Two-electron density-matrix bounds for nitryl chloride (NO₂Cl), (10e, 9o)

The model geometry is planar C2v, with these bond lengths in Å: N–Cl 1.88; each N–O 1.18. Angle: O1–N–O2 133°. H is the Coulomb Hamiltonian of 10 electrons in the 9 natural orbitals of a ¹A₁ CASSCF/cc-pVDZ solution, with 15 inner orbitals (8 a₁, 2 b₁, 5 b₂) kept full. This finite model is defined by its integrals in double precision, and its lower bounds say nothing about the continuum.

Orbitals (C2v labels; main atomic weights):
1 (a₁): σ(N–O); O 2p 54%, N 2s 41%
2 (b₁): π(N–O); N 2p 55%, O 2p 44%
3 (b₂): σ(N–O); O 2p 59%, N 2p 39%
4 (a₁): σ(N–Cl); Cl 3p 49%, N 2p 40%
5 (a₂): nonbonding π; O 2p 99%
6 (b₁): π*(N–O); O 2p 54%, N 2p 44%
7 (a₁): σ*(N–Cl); Cl 3p 41%, N 2s 21%, N 2p 18%
8 (a₁): σ*(N–O); O 2p 36%, N 2p 25%, N 2s 22%
9 (b₂): σ*(N–O); N 2p 43%, O 2p 34%

The determinant Φ with occupations |222220000⟩ lies at −663.5075 hartree. E is H's lowest singlet eigenvalue, in millihartree (mEh) from there, and −E will be called the correlation energy. How closely does each positivity condition bound E, and what does it forbid?

Energy bounds are rounded outwards (lower ones down, upper ones up). The gaps and percentages that follow come from the printed numbers, and are rounded down where marked ≥.

⟨H⟩ is linear in the one- and two-electron density matrices (the moments), so its minimum under conditions that every state obeys is a lower bound, here certified in interval arithmetic. The minimizing moments are called the optimum. With annihilators a, occupations n = a†a and their total N, ⟨B†B⟩ ≥ 0 for any linear combination B of monomials aa (D), a†a† (Q) or a†a (G). For aaa (T1) or a†aa (T2), the three-electron terms cancel in ⟨B†B + BB†⟩ ≥ 0. The moments are spin-invariant, and obey the sum rules ⟨X(N − 10)⟩ = ⟨XS_z⟩ = 0 for X = 1 or a†a. So the 10 electrons form 15 singlet and 30 triplet pairs, and the 8 holes 10 and 18. The 498 distinct moments fill blocks of these sizes.
operators | A₁ | A₂ | B₁ | B₂
D, Q, spin 0 | 17 | 8 | 10 | 10
D, Q, spin 1 | 8 | 8 | 10 | 10
G, spin 0 | 25 | 16 | 20 | 20
G, spin 1 | 25 | 16 | 20 | 20
T1, spin 1/2 | 64 | 56 | 60 | 60
T1, spin 3/2 | 16 | 24 | 22 | 22
T2, spin 1/2 | 196 | 169 | 182 | 182
T2, spin 3/2 | 80 | 80 | 82 | 82

H couples Φ by V = 172 mEh to a function with occupations |222202000⟩ that lies Δ = 748 above it, so those two alone reach about Δ/2 − √(V² + Δ²/4) = −38. Full CI (1,380 ¹A₁ functions) gives a state Ψ with the leading weights |222220000⟩ 0.902, |222202000⟩ 0.029, |222020200⟩ 0.017, |221211010⟩ 0.0062, |211221001⟩ 0.0056, |202222000⟩ 0.0050 and occupations 1.981, 1.972, 1.970, 1.949, 1.925, 0.103, 0.053, 0.027, 0.022. Ψ proves E ≤ −178.173 and is numerically exact, so a lower bound's gap to that is its own slack. Among cheaper upper bounds, CISD (68 functions) gives −163.4, CISDT (280 functions) gives −168.2 and CISDTQ (723 functions) gives −177.65.

In the ladder, Pauli caps each spin orbital at one electron. An eigenvalue is the least value of a condition's mean square over B with coefficients of norm 1, and the last column has those below −10⁻⁵ of the next two conditions, at each optimum.
conditions | E ≥ | gap | gap over −E | seconds | eigenvalues
D | −9017 | 8838.827 | 4961% | 0.07 | Q −3.9, G −20
D+Pauli | −5922 | 5743.827 | 3224% | 0.07 | Q −1.0, G −6.7
DQ | −969 | 790.827 | 444% | 0.09 | G −1.5, T1 −0.26
DG | −222.6 | 44.427 | 25% | 0.1 | Q −0.061, T1 −0.055
DQG | −205.5 | 27.327 | 15% | 0.1 | T1 −0.010, T2 −0.016
DQG+T1 | −188.72 | 10.547 | 5.9% | 0.4 | T2 −0.0059
DQG+T2 | −179.318 | 1.145 | 0.64% | 2.9 | –
DQG+T1+T2 | −179.318 | 1.145 | 0.64% | 3.2 | –

D alone lets orbital 3 [σ(N–O)] hold 4.84 electrons, and Pauli closes 35% of the D gap.

The D+Pauli optimum violates Q, for example on orbital 5 [nonbonding π]. For B = a†₅↑a†₅↓, B†B = (1−n₅↑)(1−n₅↓) = 1 − n₅↑ − n₅↓ + n₅↑n₅↓ has the mean 0.031 in Ψ, but −0.992 in that optimum. In all, Q closes 86% of the D+Pauli gap. Imposing this inequality alone gives E ≥ −5882, or 0.8% of the gain from Q.

The DQ optimum violates G, for example on orbitals 7 [σ*(N–Cl)] and 8 [σ*(N–O)]. For B = a†₇↑a₈↓, B†B = (1−n₇↑)n₈↓ = n₈↓ − n₇↑n₈↓ has the mean 0.011 in Ψ, but −0.095 in that optimum. In all, G closes 97% of the DQ gap. Imposing this inequality alone gives E ≥ −965, or 0.5% of the gain from G. All of G on these 2 orbitals gives E ≥ −965, or 0.5% of that gain.

The DG optimum violates Q, for example on orbitals 2 [π(N–O)], 5 [nonbonding π] and 6 [π*(N–O)]. Take B₁ = a†₆↑a†₆↓, B₂ = a†₅↑a†₅↓ and B₃ = a†₂↑a†₂↓.
rounded mean of | Ψ | DG
B₁†B₁ = (1−n₆↑)(1−n₆↓) = 1 − n₆↑ − n₆↓ + n₆↑n₆↓ | 0.935 | 0.919
B₂†B₂ = (1−n₅↑)(1−n₅↓) = 1 − n₅↑ − n₅↓ + n₅↑n₅↓ | 0.031 | 0.031
B₃†B₃ = (1−n₂↑)(1−n₂↓) = 1 − n₂↑ − n₂↓ + n₂↑n₂↓ | 0.006 | 0.012
B₁†B₂ = a₆↓a₆↑a†₅↑a†₅↓ = a†₅↑a†₅↓a₆↓a₆↑ | −0.168 | −0.194
B₁†B₃ = a₆↓a₆↑a†₂↑a†₂↓ = a†₂↑a†₂↓a₆↓a₆↑ | −0.071 | −0.108
B₂†B₃ = a₅↓a₅↑a†₂↑a†₂↓ = a†₂↑a†₂↓a₅↓a₅↑ | 0.013 | −0.021
For B = B₁ + 2B₂ + 2B₃, the last column gives ⟨B†B⟩ = 0.919 + 4×0.031 + 4×0.012 − 4×0.194 − 4×0.108 − 8×0.021 = −0.285, against 0.231 in Ψ. In all, Q closes 38% of the DG gap. Imposing this 3×3 block alone gives E ≥ −220.7, or 11% of the gain from Q. All of Q on these 3 orbitals gives E ≥ −218.9, or 22% of that gain.

The DQG optimum violates T1, for example on orbitals 2 [π(N–O)], 5 [nonbonding π] and 6 [π*(N–O)]. Take B₁ = a₅↓a₅↑a₂↑ and B₂ = a₆↓a₆↑a₂↑ (braces are anticommutators).
rounded mean of | Ψ | DQG
{B₁†, B₁} = n₂↑n₅↑n₅↓ + (1−n₂↑)(1−n₅↑)(1−n₅↓) = 1 − n₂↑ − n₅↑ − n₅↓ + n₂↑n₅↑ + n₂↑n₅↓ + n₅↑n₅↓ | 0.943 | 0.939
{B₂†, B₂} = n₂↑n₆↑n₆↓ + (1−n₂↑)(1−n₆↑)(1−n₆↓) | 0.033 | 0.031
{B₁†, B₂} = [n₂↑ + (1−n₂↑)]a†₅↑a†₅↓a₆↓a₆↑ = a†₅↑a†₅↓a₆↓a₆↑ | −0.168 | −0.182
In the last column the cross term's size exceeds the Cauchy–Schwarz limit √(0.939×0.031) = 0.171. For B = B₁ + 5B₂, ⟨B†B + BB†⟩ = 0.939 + 25×0.031 − 10×0.182 = −0.106, against 0.088 in Ψ. In all, T1 closes 61% of the DQG gap. Imposing this 2×2 block alone gains next to nothing. All of T1 on these 3 orbitals gives E ≥ −205.3, or 1.2% of the gain from T1.

The DQG optimum violates T2, for example on orbitals 1 [σ(N–O)], 2 [π(N–O)] and 4 [σ(N–Cl)]. Take B₁ = a†₄↓a₂↑a₁↑ and B₂ = a†₁↓a₄↑a₂↑.
rounded mean of | Ψ | DQG
{B₁†, B₁} = n₁↑n₂↑(1−n₄↓) + (1−n₁↑)(1−n₂↑)n₄↓ = n₄↓ + n₁↑n₂↑ − n₁↑n₄↓ − n₂↑n₄↓ | 0.0233 | 0.0253
{B₂†, B₂} = (1−n₁↓)n₂↑n₄↑ + n₁↓(1−n₂↑)(1−n₄↑) | 0.0070 | 0.0005
{B₁†, B₂} = [n₂↑ + (1−n₂↑)]a†₁↑a†₁↓a₄↓a₄↑ = a†₁↑a†₁↓a₄↓a₄↑ | 0.0023 | 0.0074
In the last column the cross term's size exceeds the Cauchy–Schwarz limit √(0.0253×0.0005) = 0.0036. For B = B₁ − 3B₂, ⟨B†B + BB†⟩ = 0.0253 + 9×0.0005 − 6×0.0074 = −0.0146, against 0.0725 in Ψ. In all, T2 closes 96% of the DQG gap. Imposing this 2×2 block alone gains next to nothing. All of T2 on these 3 orbitals gives E ≥ −205.3, or 0.8% of the gain from T2.

The DQG+T1 optimum violates T2, for example on orbitals 2 [π(N–O)], 5 [nonbonding π] and 6 [π*(N–O)]. Take B₁ = a†₅↓a₅↑a₂↑, B₂ = a†₂↓a₆↑a₂↑ and B₃ = a†₅↓a₆↑a₅↑.
rounded mean of | Ψ | DQG+T1
{B₁†, B₁} = n₂↑n₅↑(1−n₅↓) + (1−n₂↑)(1−n₅↑)n₅↓ = n₅↓ + n₂↑n₅↑ − n₂↑n₅↓ − n₅↑n₅↓ | 0.00591 | 0.00655
{B₂†, B₂} = n₂↑(1−n₂↓)n₆↑ + (1−n₂↑)n₂↓(1−n₆↑) | 0.00228 | 0.00164
{B₃†, B₃} = n₅↑(1−n₅↓)n₆↑ + (1−n₅↑)n₅↓(1−n₆↑) | 0.00084 | 0.00108
{B₁†, B₂} = −[n₂↑ + (1−n₂↑)]a†₂↓a†₅↑a₆↑a₅↓ = −a†₂↓a†₅↑a₆↑a₅↓ | 0.00161 | 0.00187
{B₁†, B₃} = −[n₅↑(1−n₅↓) − (1−n₅↑)n₅↓]a†₂↑a₆↑ = −(n₅↑ − n₅↓)a†₂↑a₆↑ | −0.00161 | −0.00187
{B₂†, B₃} = [n₆↑ + (1−n₆↑)]a†₂↑a†₅↓a₅↑a₂↓ = a†₂↑a†₅↓a₅↑a₂↓ | −0.00060 | 0.00066
For B = B₁ − 2B₂ + 2B₃, the last column gives ⟨B†B + BB†⟩ = 0.00655 + 4×0.00164 + 4×0.00108 − 4×0.00187 − 4×0.00187 − 8×0.00066 = −0.00281, against 0.01031 in Ψ. In all, T2 closes 89% of the DQG+T1 gap. Imposing this 3×3 block alone gains next to nothing. All of T2 on these 3 orbitals gains next to nothing.

The optima's moments, here and above, are uncertified. In this selection, n with no arrow counts both spins, and S is an orbital's spin.
rounded mean of | Ψ | DQG+T1+T2 | DQG+T1 | DQG | DQ
n₁ | 1.981 | 1.980 | 1.978 | 1.973 | 1.784
n₂ | 1.972 | 1.971 | 1.967 | 1.959 | 1.737
n₃ | 1.970 | 1.969 | 1.967 | 1.967 | 1.731
n₄ | 1.949 | 1.949 | 1.945 | 1.943 | 1.727
n₅ | 1.925 | 1.924 | 1.913 | 1.909 | 1.690
n₆ | 0.103 | 0.104 | 0.111 | 0.115 | 0.296
n₇ | 0.053 | 0.054 | 0.064 | 0.073 | 0.507
n₈ | 0.027 | 0.027 | 0.031 | 0.033 | 0.262
n₉ | 0.022 | 0.022 | 0.024 | 0.028 | 0.266
a†₆↑a†₆↓a₅↓a₅↑ | −0.168 | −0.168 | −0.176 | −0.182 | −0.312
a†₇↑a†₇↓a₄↓a₄↑ | −0.135 | −0.135 | −0.140 | −0.149 | −0.151
a†₆↑a†₆↓a₂↓a₂↑ | −0.071 | −0.071 | −0.076 | −0.085 | −0.281
S₂·S₆ | −0.009 | −0.009 | −0.008 | −0.005 | −0.002
S₅·S₆ | −0.009 | −0.009 | −0.007 | −0.008 | 0.043

So −179.318 ≤ E ≤ −178.173. CISD provably holds at least 163.4/205.5 ≥ 79.5% of the correlation energy by DQG, and 163.4/179.318 ≥ 91.1% by DQG+T1+T2.